A one-dimensional complex A₄B with contact forces

The real line holds four bosons A of mass 2 and charge −1 and one particle B of mass 9 and charge 2. H = Σpᵢ²/2mᵢ + Σgᵢⱼδ(xᵢ − xⱼ) over ten pairs (ħ = 1), with the charges' products g(AA) = 1 and g(AB) = −2. Is A₄B stable, and where is the bottom E of its spectrum?

Decimal bounds are rounded outwards (lower ones down, upper ones up). Percentages come from the printed bounds.

A pair of reduced mass μ has the cusp exp(−κ|x|), with κ = −μg: κ(AA) = −1 × 1 = −1 and κ(AB) = 2 × 18/11 = 36/11. So AB is bound at −½ × 36/11 × 2 = −36/11.

Hall–Post: the internal kinetic energy is the sum of the pairs' relative ones with weights (mᵢ + mⱼ)/17, and each weight divides that pair's energy. Dropping the AA repulsion leaves E ≥ −4 × (36/11)/(11/17) = −2448/121 ≥ −20.2315.

Barta: E is at least the least Hψ/ψ of any positive ψ. The product ψ of the ten cusps cancels every δ, and decays in each gap at the rate a = Σκ of the pairs spanning it. With vᵢ = −∂ᵢ ln ψ/mᵢ, the three orderings up to reflection have
ordering | a | v | Hψ/ψ = −Σ½mv² | probability
AAAAB | 3/11, 28/11, 75/11, 144/11 | −3/22, −25/22, −47/22, −69/22, 16/11 | −9/484 − 625/484 − 2209/484 − 4761/484 − 1152/121 = −3053/121 | 7/793
AAABA | 3/11, 28/11, 75/11, 3/11 | −3/22, −25/22, −47/22, 8/11, 3/22 | −9/484 − 625/484 − 2209/484 − 288/121 − 9/484 = −91/11 | 336/793
AABAA | 3/11, 28/11, 28/11, 3/11 | −3/22, −25/22, 0, 25/22, 3/22 | −9/484 − 625/484 − 625/484 − 9/484 = −317/121 | 450/793
The least value, in AAAAB, proves E ≥ −3053/121 ≥ −25.2315. The probabilities go as 1/Πa, halved for AABAA with no separate mirror image, and averaging gives E ≤ −3499/671 ≤ −5.2146.

The v need not be a gradient. Squaring ∂ᵢ + mᵢvᵢ proves E ≥ −max Σ½mv² whenever the separation speeds of two neighbours, before and after their exchange, add up to at least −2g: −2 for AA and 4 for AB. The optimum rounds to this, with v reversed and negated in mirror images.
ordering | v | Σ½mv²
AAAAB | 0, −0.04, −1.04, −2.04, 0.7 | 7.4498
AAABA | 0, −0.94, −1.94, 0.29, 1.55 | 7.42815
AABAA | −0.77, −1.77, 0, 1.77, 0.77 | 7.4516
In AAABA, for instance, AA has 2 × (−0.94) = −1.88, AA has 2 × (−1) = −2, AB has 2.23 + 1.77 = 4 with AABAA and BA has 1.26 + 2.74 = 4 with AAAAB. Hence E ≥ −7.4516.

For an upper bound, let the rate in a gap depend freely on the two groups that it separates: a = 1.2 for A–A₃B, 10.7 for B–A₄, 3.7 for A₂–A₂B and 7 for AB–A₃.
ordering | probability | v | Σ½mv² | contacts Σga
AAAAB | 0.0545 | −0.6, −1.25, −1.65, −1.85, 107/90 | 14.43 | 1.2 + 3.7 + 7 − 21.4 = −9.5
AAABA | 0.4859 | −0.6, −1.25, −1.65, 29/45, 0.6 | 6.874 | 1.2 + 3.7 − 14 − 2.4 = −11.5
AABAA | 0.4596 | −0.6, −1.25, 0, 1.25, 0.6 | 3.845 | 1.2 − 7.4 − 7.4 + 1.2 = −12.4
The unrounded entries give E ≤ −5.9112, and sums of 3, 8 and 24 such functions, with identical particles told apart and then symmetrized, give −6.1479, −6.2323 and −6.3156 (14 s).

Against E ≤ −6.3156, relative gaps are 220% for Hall–Post, 300% for Barta and 18% for the unrounded v, whose bound is −7.4398 (10 ms). Dropping the AA repulsion lowers that to −13.379.

The same bound on the fragments gives thresholds of at least −6.6143 for A + A₃B, at least −5.3295 for A₂ + A₂B, −36/11 for AB + A₃ and 0 for B + A₄. The upper bound is not below the value for A + A₃B, so stability is left open.